Spin conditions in density-matrix bounds: o-benzyne (C₆H₄) with C4–H2 at 1.6 Å, (6e, 6o)

The model geometry, chosen for the singlet, is planar C2v, with these bond lengths in Å: C1–C2 1.27; C1–C6, C2–C3 1.36; C3–C4, C5–C6 1.41; C4–C5 1.39; C3–H1, C6–H4 1.08; C4–H2, C5–H3 1.08. Angles: C5–C4–C3 123°, H2–C4–C3 118°, H1–C3–C4 123°. From there C4–H2 is set to 1.6 Å, the pieces moving rigidly. H is the Coulomb Hamiltonian of 6 electrons in the 6 natural orbitals of a CASSCF/6-31G solution, averaged equally over ³A′ and ¹A′, with 17 inner orbitals (15 a′, 2 a″) kept full. This finite model is defined by its integrals in double precision, and its lower bounds say nothing about the continuum.

Orbitals (Cs labels; main atomic weights):
1 (a′): σ(C4–C5); C5 2p 39%, C4 2p 30%, C4 2s 18%
2 (a″): π(C4–C5); C4 2p 45%, C5 2p 40%
3 (a′): σ(C4–H2); H2 1s 48%, C4 2p 41%
4 (a′): σ*(C4–H2); H2 1s 49%, C4 2p 31%
5 (a″): π*(C4–C5); C4 2p 44%, C5 2p 39%
6 (a′): σ*(C4–C5); C4 2p 29%, C5 2p 28%, C5 2s 21%

The determinant Φ with occupations |221100⟩ and unpaired spins up lies at −229.0493 hartree. E is H's lowest triplet eigenvalue, in millihartree (mEh) from there, and −E will be called the correlation energy. How much does each way of imposing the spin tighten the lower bound, and can the bounds order the triplet and the singlet of this H?

Energy bounds are rounded outwards (lower ones down, upper ones up), unless marked ≈. The gaps and percentages that follow come from the printed numbers.

⟨H⟩ is linear in the one- and two-electron density matrices (the moments), so its minimum under conditions that every state obeys is a lower bound, here certified in interval arithmetic. The minimizing moments are called the optimum. With annihilators a, occupations n = a†a and their total N, ⟨B†B⟩ ≥ 0 for any linear combination B of monomials aa (D), a†a† (Q) or a†a (G). For aaa (T1) or a†aa (T2), the three-electron terms cancel in ⟨B†B + BB†⟩ ≥ 0. T2′ is ⟨B†B + CC†⟩ ≥ 0, where C is of type a†aa and B adds single annihilators to it.

Full CI (93 ³A′ functions) gives a state Ψ with the leading weights |221100⟩ 0.943, |212010⟩ 0.019, |201120⟩ 0.017, |111111⟩ 0.0083, |211110⟩ 0.0049, |021102⟩ 0.0037 and occupations 1.981, 1.931, 1.018, 0.982, 0.069, 0.019. Ψ proves E ≤ −48.178 and is numerically exact, so a lower bound's gap to that is its own slack. The lowest singlet (¹A′, led by |222000⟩ 0.925, |220200⟩ 0.041) is at most −241.245, the lowest quintet (⁵A′, led by |211110⟩ 0.989, |011112⟩ 0.0047) is at most 208.0 and the lowest septet (⁷A′, led by |111111⟩ 1.00) is at most 1048.7.

With only ⟨X(N − 6)⟩ = 0, for X = 1 or a†a, every spin is admitted, so the singlet caps the bound at −241.245. ⟨X(S_z − 1)⟩ = 0 admits every S ≥ 1. ⟨S²⟩ = 2 on spin-averaged moments admits mixtures, such as 2/3 singlet and 1/3 quintet (2/3×0 + 1/3×6 = 2). Those trial states give 2/3×(−241.245) + 1/3×208.0 ≈ −91.5, which is below E and caps that bound. One can also fix ⟨S²⟩ together with any S_z of the triplet. In the top component, S_z = 1, which is Ψ's and has 4 ↑ and 2 ↓ electrons, ⟨S₋S₊⟩ = 2 − 1×2 = 0, so ⟨XS₊⟩ = 0 as well.

Lower bounds on E, with gaps over the correlation energy:
imposed | moments | DQG | DQG+T1 | DQG+T1+T2′ | seconds | ⟨S²⟩ at DQG
no spin | 204 | −246.1 (411%) | −242.5 (403%) | −241.5 (401%) | 0.04/0.08/0.5 | 0.00
S², averaged | 204 | −110.1 (129%) | −94.8 (97%) | −93.6 (94%) | 0.04/0.08/0.4 | 2.00
S_z = 1 alone | 500 | −50.19 (4.2%) | −48.626 (0.93%) | −48.263 (0.18%) | 0.2/0.3/2.0 | 2.00
S², S_z = 0 | 500 | −110.1 (129%) | −94.7 (97%) | −93.6 (94%) | 0.2/0.3/1.6 | 2.00
S², S_z = 1, S₊ | 500 | −50.142 (4.1%) | −48.624 (0.93%) | −48.259 (0.17%) | 0.2/0.3/2.0 | 2.00

The top component closes 97% of the averaged DQG gap. In a true triplet, the projection theorem gives that component's n↑, n↓ = n/2 ± 1/2 ⟨s·S⟩ for an orbital with occupation n and spin s. At the DQG optima (uncertified):
orbital | n↑, n↓ in Ψ | top component | averaged n | averaged ⟨s·S⟩ | implied n↑, n↓
1 | 0.991, 0.990 | 0.990, 0.989 | 1.967 | 0.020 | 0.994, 0.974
2 | 0.977, 0.954 | 0.976, 0.942 | 1.634 | 0.498 | 1.066, 0.568
3 | 0.997, 0.021 | 0.996, 0.032 | 1.631 | 0.482 | 1.057, 0.575
4 | 0.979, 0.004 | 0.968, 0.004 | 0.372 | 0.484 | 0.428, −0.056
5 | 0.047, 0.023 | 0.058, 0.024 | 0.365 | 0.500 | 0.433, −0.068
6 | 0.010, 0.009 | 0.011, 0.009 | 0.032 | 0.016 | 0.024, 0.008
No triplet has n₂↑ = 1.066, n₃↑ = 1.057, n₄↓ = −0.056 or n₅↓ = −0.068.

Even in the top component, the DQG optimum violates T1, for example on orbitals 1 [σ(C4–C5)], 2 [π(C4–C5)], 5 [π*(C4–C5)] and 6 [σ*(C4–C5)]. Take B₁ = a₅↑a₂↓a₁↓ and B₂ = a₆↓a₁↓a₁↑ (braces are anticommutators).
rounded mean of | Ψ | DQG
{B₁†, B₁} = n₁↓n₂↓n₅↑ + (1−n₁↓)(1−n₂↓)(1−n₅↑) = 1 − n₁↓ − n₂↓ − n₅↑ + n₁↓n₂↓ + n₁↓n₅↑ + n₂↓n₅↑ | 0.0035 | 0.0026
{B₂†, B₂} = n₁↑n₁↓n₆↓ + (1−n₁↑)(1−n₁↓)(1−n₆↓) | 0.0006 | 0.0000
{B₁†, B₂} = −[n₁↓ + (1−n₁↓)]a†₂↓a†₅↑a₆↓a₁↑ = −a†₂↓a†₅↑a₆↓a₁↑ | −0.0008 | −0.0012
In the last column B₂ has a mean square of about zero, which by Cauchy–Schwarz leaves no room for such a cross term. For B = B₁ + 2B₂, ⟨B†B + BB†⟩ = 0.0026 + 4×0.0000 − 4×0.0012 = −0.0022, against 0.0027 in Ψ. Alone, this 2×2 block gives E ≥ −50.129, closing 0.7% of the gap.

There too, the DQG optimum violates T2, for example on orbitals 1 [σ(C4–C5)], 2 [π(C4–C5)], 5 [π*(C4–C5)] and 6 [σ*(C4–C5)]. Take B₁ = a†₅↓a₆↓a₆↑ and B₂ = a†₂↓a₆↓a₁↑.
rounded mean of | Ψ | DQG
{B₁†, B₁} = (1−n₅↓)n₆↑n₆↓ + n₅↓(1−n₆↑)(1−n₆↓) = n₅↓ − n₅↓n₆↑ − n₅↓n₆↓ + n₆↑n₆↓ | 0.0223 | 0.0229
{B₂†, B₂} = n₁↑(1−n₂↓)n₆↓ + (1−n₁↑)n₂↓(1−n₆↓) | 0.0027 | 0.0012
{B₁†, B₂} = [n₆↓ + (1−n₆↓)]a†₂↓a†₆↑a₅↓a₁↑ = a†₂↓a†₆↑a₅↓a₁↑ | −0.0058 | −0.0063
In the last column the cross term's size exceeds the Cauchy–Schwarz limit √(0.0229×0.0012) = 0.0052. For B = B₁ + 3B₂, ⟨B†B + BB†⟩ = 0.0229 + 9×0.0012 − 6×0.0063 = −0.0041, against 0.0118 in Ψ. Alone, this 2×2 block gives E ≥ −50.140, closing 0.1% of the gap.

With averaged moments, the DQG optimum violates T1, for example on orbitals 2 [π(C4–C5)], 3 [σ(C4–H2)] and 4 [σ*(C4–H2)]. Take B₁ = a₄↓a₃↑a₂↑ and B₂ = a₄↑a₃↑a₂↓.
rounded mean of | averaged Ψ | DQG
{B₁†, B₁} = n₂↑n₃↑n₄↓ + (1−n₂↑)(1−n₃↑)(1−n₄↓) = 1 − n₂↑ − n₃↑ − n₄↓ + n₂↑n₃↑ + n₂↑n₄↓ + n₃↑n₄↓ | 0.163 | 0.049
{B₂†, B₂} = n₂↓n₃↑n₄↑ + (1−n₂↓)(1−n₃↑)(1−n₄↑) | 0.327 | 0.038
{B₁†, B₂} = [n₃↑ + (1−n₃↑)]a†₂↑a†₄↓a₄↑a₂↓ = a†₂↑a†₄↓a₄↑a₂↓ | −0.001 | 0.060
In the last column the cross term's size exceeds the Cauchy–Schwarz limit √(0.049×0.038) = 0.043. For B = B₁ − B₂, ⟨B†B + BB†⟩ = 0.049 + 0.038 − 2×0.060 = −0.033, against 0.492 in the averaged Ψ.

The singlet is bounded with averaged moments and ⟨S²⟩ = 0. With the top component's bounds and the two trial energies, that encloses its height above the triplet.
conditions | singlet ≥ | at least | at most
DQG | −246.05 | −246.05 − (−48.178) = −197.872 | −241.245 − (−50.142) = −191.103
DQG+T1 | −242.340 | −242.340 − (−48.178) = −194.162 | −241.245 − (−48.624) = −192.621
DQG+T1+T2′ | −241.439 | −241.439 − (−48.178) = −193.261 | −241.245 − (−48.259) = −192.986
DQG proves that the singlet is the lower of the two in these orbitals, and the last rung pins the splitting to a width of 0.275, or 0.14% of the trial energies' difference.